Two-electron density-matrix bounds for formic anhydride (C₂H₂O₃), (10e, 9o)

The model geometry is planar C2v, with these bond lengths in Å: C1–O1, C2–O3 1.18; C1–O2, C2–O2 1.36; C1–H1, C2–H2 1.10. Angles: C2–O2–C1 123°, O1–C1–O2 128°, H1–C1–O2 107°. Dihedral: C2–O2–C1–O1 0°. H is the Coulomb Hamiltonian of 10 electrons in the 9 natural orbitals of a ¹A₁ CASSCF/cc-pVDZ solution, with 14 inner orbitals (8 a₁, 6 b₂) kept full. This finite model is defined by its integrals in double precision, and its lower bounds say nothing about the continuum.

Orbitals (C2v labels; main atomic weights):
1 (b₁): π(C1–O2, C2–O2); O2 2p 86%, C 2p 13%
2 (a₁): σ(C–H); H 1s 43%, C 2p 32%
3 (b₂): σ(C–H); H 1s 46%, C 2p 37%
4 (a₂): π(C1–O1, C2–O3); O1/O3 2p 62%, C 2p 38%
5 (b₁): π(C1–O1, C2–O3); O1/O3 2p 70%, C 2p 26%
6 (a₂): π*(C1–O1, C2–O3); C 2p 60%, O1/O3 2p 38%
7 (b₁): π*(C–O); C 2p 58%, O1/O3 2p 29%
8 (a₁): σ*(C–H); H 1s 54%, C 2s 22%
9 (b₂): σ*(C–H); H 1s 51%, C 2p 22%

The determinant Φ with occupations |222220000⟩ lies at −301.5065 hartree. E is H's lowest singlet eigenvalue, in millihartree (mEh) from there, and −E will be called the correlation energy. How closely does each positivity condition bound E, and what does it forbid?

Energy bounds are rounded outwards (lower ones down, upper ones up). The gaps and percentages that follow come from the printed numbers, and are rounded down where marked ≥.

⟨H⟩ is linear in the one- and two-electron density matrices (the moments), so its minimum under conditions that every state obeys is a lower bound, here certified in interval arithmetic. The minimizing moments are called the optimum. With annihilators a, occupations n = a†a and their total N, ⟨B†B⟩ ≥ 0 for any linear combination B of monomials aa (D), a†a† (Q) or a†a (G). For aaa (T1) or a†aa (T2), the three-electron terms cancel in ⟨B†B + BB†⟩ ≥ 0. The moments are spin-invariant, and obey the sum rules ⟨X(N − 10)⟩ = ⟨XS_z⟩ = 0 for X = 1 or a†a. So the 10 electrons form 15 singlet and 30 triplet pairs, and the 8 holes 10 and 18. The 486 distinct moments fill blocks of these sizes.
operators | A₁ | A₂ | B₁ | B₂
D, Q, spin 0 | 15 | 10 | 10 | 10
D, Q, spin 1 | 6 | 10 | 10 | 10
G, spin 0 | 21 | 20 | 20 | 20
G, spin 1 | 21 | 20 | 20 | 20
T1, spin 1/2 | 60 | 60 | 60 | 60
T1, spin 3/2 | 22 | 22 | 18 | 22
T2, spin 1/2 | 182 | 182 | 183 | 182
T2, spin 3/2 | 82 | 82 | 78 | 82

H couples Φ by V = 174 mEh to a function with occupations |222111100⟩ that lies Δ = 1507 above it, so those two alone reach about Δ/2 − √(V² + Δ²/4) = −20. Full CI (1,368 ¹A₁ functions) gives a state Ψ with the leading weights |222220000⟩ 0.918, |222111100⟩ 0.029, |222202000⟩ 0.0093, |222022000⟩ 0.0093, |211220011⟩ 0.0080, |222200200⟩ 0.0063 and occupations 1.998, 1.981, 1.981, 1.937, 1.935, 0.072, 0.059, 0.019, 0.018. Ψ proves E ≤ −101.9397 and is numerically exact, so a lower bound's gap to that is its own slack. Among cheaper upper bounds, CISD (66 functions) gives −96.4, CISDT (276 functions) gives −96.6 and CISDTQ (717 functions) gives −101.834.

In the ladder, Pauli caps each spin orbital at one electron. An eigenvalue is the least value of a condition's mean square over B with coefficients of norm 1, and the last column has those below −10⁻⁵ of the next two conditions, at each optimum.
conditions | E ≥ | gap | gap over −E | seconds | eigenvalues
D | −7453 | 7351.0603 | 7211% | 0.06 | Q −4.0, G −20
D+Pauli | −4998 | 4896.0603 | 4803% | 0.06 | Q −1.0, G −7.3
DQ | −1136 | 1034.0603 | 1014% | 0.07 | G −3.0, T1 −0.50
DG | −114.81 | 12.8703 | 13% | 0.1 | Q −0.029, T1 −0.026
DQG | −107.76 | 5.8203 | 5.7% | 0.2 | T1 −0.0064, T2 −0.012
DQG+T1 | −103.094 | 1.1543 | 1.1% | 0.4 | T2 −0.0034
DQG+T2 | −101.9953 | 0.0556 | 0.055% | 2.7 | T1 −0.00002
DQG+T1+T2 | −101.9927 | 0.0530 | 0.052% | 3.2 | –

D alone lets orbital 2 [σ(C–H)] hold 4.84 electrons, and Pauli closes 33% of the D gap.

The D+Pauli optimum violates Q, for example on orbital 4 [π(C1–O1, C2–O3)]. For B = a†₄↑a†₄↓, B†B = (1−n₄↑)(1−n₄↓) = 1 − n₄↑ − n₄↓ + n₄↑n₄↓ has the mean 0.016 in Ψ, but −0.969 in that optimum. In all, Q closes 79% of the D+Pauli gap. Imposing this inequality alone gives E ≥ −4971, or 0.7% of the gain from Q.

The DQ optimum violates G, for example on orbitals 4, 5 [π(C1–O1, C2–O3)] and 8, 9 [σ*(C–H)]. Take B₁ = a†₅↑a₈↓ and B₂ = a†₄↑a₉↓.
rounded mean of | Ψ | DQ
B₁†B₁ = (1−n₅↑)n₈↓ = n₈↓ − n₅↑n₈↓ | 0.000 | −0.230
B₂†B₂ = (1−n₄↑)n₉↓ = n₉↓ − n₄↑n₉↓ | 0.001 | −0.249
B₁†B₂ = a†₈↓a₅↑a†₄↑a₉↓ = −a†₄↑a†₈↓a₉↓a₅↑ | 0.000 | 1.228
The last column's −0.249 for B₂ is already impossible, and the cross term makes it worse. For B = B₁ − B₂, ⟨B†B⟩ = −0.230 − 0.249 − 2×1.228 = −2.935, against 0.001 in Ψ. In all, G closes 99.4% of the DQ gap. Imposing this 2×2 block alone gives E ≥ −1134, or 0.2% of the gain from G. All of G on these 4 orbitals gives E ≥ −1134, or 0.2% of that gain.

The DG optimum violates Q, for example on orbitals 1 [π(C1–O2, C2–O2)] and 7 [π*(C–O)]. Take B₁ = a†₇↑a†₇↓ and B₂ = a†₁↑a†₁↓.
rounded mean of | Ψ | DG
B₁†B₁ = (1−n₇↑)(1−n₇↓) = 1 − n₇↑ − n₇↓ + n₇↑n₇↓ | 0.955 | 0.949
B₂†B₂ = (1−n₁↑)(1−n₁↓) = 1 − n₁↑ − n₁↓ + n₁↑n₁↓ | 0.001 | −0.003
B₁†B₂ = a₇↓a₇↑a†₁↑a†₁↓ = a†₁↑a†₁↓a₇↓a₇↑ | −0.022 | −0.083
The last column's −0.003 for B₂ is already impossible, and the cross term makes it worse. For B = B₁ + 7B₂, ⟨B†B⟩ = 0.949 − 49×0.003 − 14×0.083 = −0.360, against 0.696 in Ψ. In all, Q closes 55% of the DG gap. Imposing this 2×2 block alone gives E ≥ −113.59, or 17% of the gain from Q. All of Q on these 2 orbitals gives E ≥ −112.38, or 34% of that gain.

The DQG optimum violates T1, for example on orbitals 4, 5 [π(C1–O1, C2–O3)] and 7 [π*(C–O)]. For B = a₇↑a₅↑a₄↑ (braces are anticommutators), {B†, B} = n₄↑n₅↑n₇↑ + (1−n₄↑)(1−n₅↑)(1−n₇↑) = 1 − n₄↑ − n₅↑ − n₇↑ + n₄↑n₅↑ + n₄↑n₇↑ + n₅↑n₇↑ has the mean 0.0010 in Ψ, but −0.0019 in that optimum. In all, T1 closes 80% of the DQG gap. Imposing this inequality alone gives E ≥ −107.67, or 1.9% of the gain from T1. All of T1 on these 3 orbitals gives E ≥ −107.67, or 1.9% of that gain.

The DQG optimum violates T2, for example on orbitals 2 [σ(C–H)], 6 [π*(C1–O1, C2–O3)] and 7 [π*(C–O)]. Take B₁ = a†₇↓a₆↑a₂↓ and B₂ = a†₆↓a₇↑a₂↓.
rounded mean of | Ψ | DQG
{B₁†, B₁} = n₂↓n₆↑(1−n₇↓) + (1−n₂↓)(1−n₆↑)n₇↓ = n₇↓ + n₂↓n₆↑ − n₂↓n₇↓ − n₆↑n₇↓ | 0.0198 | 0.0246
{B₂†, B₂} = n₂↓(1−n₆↓)n₇↑ + (1−n₂↓)n₆↓(1−n₇↑) | 0.0134 | 0.0065
{B₁†, B₂} = −[n₂↓ + (1−n₂↓)]a†₆↑a†₆↓a₇↓a₇↑ = −a†₆↑a†₆↓a₇↓a₇↑ | −0.0152 | −0.0151
In the last column the cross term's size exceeds the Cauchy–Schwarz limit √(0.0246×0.0065) = 0.0126. For B = B₁ + 2B₂, ⟨B†B + BB†⟩ = 0.0246 + 4×0.0065 − 4×0.0151 = −0.0098, against 0.0126 in Ψ. In all, T2 closes 99.0% of the DQG gap. Imposing this 2×2 block alone gains next to nothing. All of T2 on these 3 orbitals gives E ≥ −107.72, or 0.7% of the gain from T2.

The DQG+T1 optimum violates T2, for example on orbitals 1 [π(C1–O2, C2–O2)] and 6 [π*(C1–O1, C2–O3)]. For B = a†₁↓a₆↑a₁↑, {B†, B} = n₁↑(1−n₁↓)n₆↑ + (1−n₁↑)n₁↓(1−n₆↑) = n₁↓ − n₁↑n₁↓ + n₁↑n₆↑ − n₁↓n₆↑ has the mean 0.00015 in Ψ, but −0.00003 in that optimum. In all, T2 closes 95% of the DQG+T1 gap. Imposing this inequality alone gains next to nothing. All of T2 on these 2 orbitals gains next to nothing.

The optima's moments, here and above, are uncertified. In this selection, n with no arrow counts both spins, and S is an orbital's spin.
rounded mean of | Ψ | DQG+T1+T2 | DQG+T1 | DQG | DQ
n₁ | 1.998 | 1.998 | 1.998 | 1.996 | 1.966
n₂ | 1.981 | 1.981 | 1.981 | 1.979 | 1.000
n₃ | 1.981 | 1.981 | 1.980 | 1.979 | 1.000
n₄ | 1.937 | 1.937 | 1.936 | 1.934 | 1.000
n₅ | 1.935 | 1.935 | 1.935 | 1.932 | 1.005
n₆ | 0.072 | 0.072 | 0.073 | 0.078 | 1.000
n₇ | 0.059 | 0.059 | 0.059 | 0.059 | 1.029
n₈ | 0.019 | 0.019 | 0.020 | 0.021 | 1.000
n₉ | 0.018 | 0.018 | 0.019 | 0.020 | 1.000
a†₆↑a†₆↓a₄↓a₄↑ | −0.097 | −0.097 | −0.097 | −0.095 | 0.000
a†₆↑a†₆↓a₅↓a₅↑ | −0.096 | −0.097 | −0.098 | −0.102 | 0.000
a†₇↑a†₇↓a₅↓a₅↑ | −0.081 | −0.081 | −0.080 | −0.081 | 0.000
S₆·S₇ | −0.022 | −0.022 | −0.022 | −0.022 | 0.000
S₄·S₅ | −0.022 | −0.022 | −0.023 | −0.024 | 0.000

So −101.9927 ≤ E ≤ −101.9397. CISD provably holds at least 96.4/107.76 ≥ 89.4% of the correlation energy by DQG, and 96.4/101.9927 ≥ 94.5% by DQG+T1+T2.